Frustrating spins 1 and 3/2 on an 8-site fragment of the triangular lattice

Sites 1, 2, 4, 5, 6 have spin s = 3/2; sites 3, 7, 8 have spin s = 1. H = Σ J Sᵢ·Sⱼ over 9 bonds:
J = 4 on 2–4, 4–5, 4–6, 7–8
J = 3 on 1–3, 3–4, 6–7
J = x on 2–5, 3–6
As x rises from 0, bound the first point x* at which the ground state's total spin changes.

Bounds are rounded outwards (lower ones down, upper ones up), and the intercepts and slopes of the states' lines are rounded up. Percentages come from the printed bounds.

Write H = A + xB. For x ≤ 0, Lieb–Mattis applies to the sublattices {1,4,7} and {2,3,5,6,8}, of spins 2×3/2 + 1 = 4 and 3×3/2 + 2×1 = 13/2, so S = 5/2. Let E be the lowest energy with S = 5/2, and F that of the other 10 sectors. Certified diagonalization (0.7 s) gives, at x = 0:
S | multiplets | energy ≥ | slope ⟨B⟩ ≤
1/2 | 388 | −47.576 | 3.041
3/2 | 664 | −52.221 | 3.394
5/2 | 766 | −55.018 | 3.477
7/2 | 702 | −53.520 | 3.238
9/2 | 535 | −50.403 | 3.323
11/2 | 343 | −44.533 | 3.731
The 5 sectors left out have energy ≥ −36.483.

Split B into solvable pieces:
  S₂·S₅ ≥ −(3/2)×(3/2 + 1) = −3.75
  S₃·S₆ ≥ −1×(3/2 + 1) = −2.5
So B ≥ −3.75 − 2.5 = −6.25. By Weyl, F ≥ −53.52 − 6.25x while E's state at x = 0 gives E ≤ −55.017 + 3.477x, so x* ≥ 1.497/9.727 ≥ 0.153.

E and F are concave, so they lie above their chords and below their states' lines ⟨A⟩ + x⟨B⟩. The spin holds while one of E's lines is under F's chords, and has changed once one of F's lines is under E's chords. A coarse scan first finds the spin changed at x = 4.5, so start there.
x = 4.5: E ≥ −52.567 with line −41.751 − 2.403x, and F ≥ −55.164 (S = 3/2) with line −35.801 − 4.302x.
  −55.017 + 3.477x minus F's chord is −1.497 at 0 and 15.7935 at 4.5, so x* ≥ 4.5×1.497/17.2905 ≥ 0.38.
  −35.801 − 4.302x minus E's chord is 19.217 at 0 and −2.593 at 4.5, so x* ≤ 4.5×19.217/21.81 ≤ 3.97.
x = 2: E ≥ −48.523 with line −54.202 + 2.84x, and F ≥ −48.472 (S = 3/2) with line −48.303 − 0.084x.
  [0, 2] is safe: at worst, at 2, −48.522 < −48.472.
  −54.202 + 2.84x minus F's chord is −0.05 at 2 and 13.742 at 4.5, so x* ≥ 2 + 2.5×0.05/13.792 ≥ 2.00.
  −35.801 − 4.302x minus E's chord is 4.118 at 2 and −2.593 at 4.5, so x* ≤ 2 + 2.5×4.118/6.711 ≤ 3.54.
x = 3: E ≥ −49.387 with line −44.201 − 1.728x, and F ≥ −49.191 (S = 3/2) with line −38.566 − 3.541x.
  −54.202 + 2.84x minus F's chord is −0.05 at 2 and 3.509 at 3, so x* ≥ 2 + 1×0.05/3.559 ≥ 2.01.
  −38.566 − 3.541x minus E's chord is 0.198 at 3 and −1.9335 at 4.5, so x* ≤ 3 + 1.5×0.198/2.1315 ≤ 3.14.
x = 2.5: E ≥ −48.618 with line −45.292 − 1.33x, and F ≥ −48.604 (S = 3/2) with line −47.428 − 0.47x. That moves neither bound at this precision.
x = 2.3: E ≥ −48.3696 with line −45.7236 − 1.1503x, and F ≥ −48.5272 (S = 3/2) with line −47.8436 − 0.2971x.
  −54.202 + 2.84x minus F's chord is −0.05 at 2 and 0.8572 at 2.3, so x* ≥ 2 + 0.3×0.05/0.9072 ≥ 2.016.
  −48.303 − 0.084x minus E's chord is 0.052 at 2 and −0.1266 at 2.3, so x* ≤ 2 + 0.3×0.052/0.1786 ≤ 2.088.
x = 2.05: E ≥ −48.3816 with line −54.1311 + 2.8048x, and F ≥ −48.4764 (S = 3/2) with line −48.2388 − 0.1158x.
  −54.1311 + 2.8048x minus F's chord is −0.0495 at 2 and 0.09514 at 2.05, so x* ≥ 2 + 0.05×0.0495/0.14464 ≥ 2.0171.
  −48.303 − 0.084x minus E's chord is 0.052 at 2 and −0.0936 at 2.05, so x* ≤ 2 + 0.05×0.052/0.1456 ≤ 2.0179.

So 2.0171 ≤ x* ≤ 2.0179. The width is 0.040% of the lower end, and Weyl's bound reached 7.6% of that end. To first order in x, S = 7/2 would cross at (−53.52 + 55.018)/(3.477 − 3.238) ≈ 6.27. Classical spins start to cant near 2.00. Further diagonalization finds a ground state with S = 3/2 at x = 2.03; S = 5/2 at x = 3; S = 3/2 at x = 4.5 and 6; S = 1/2 at x = 9, 15 and 30.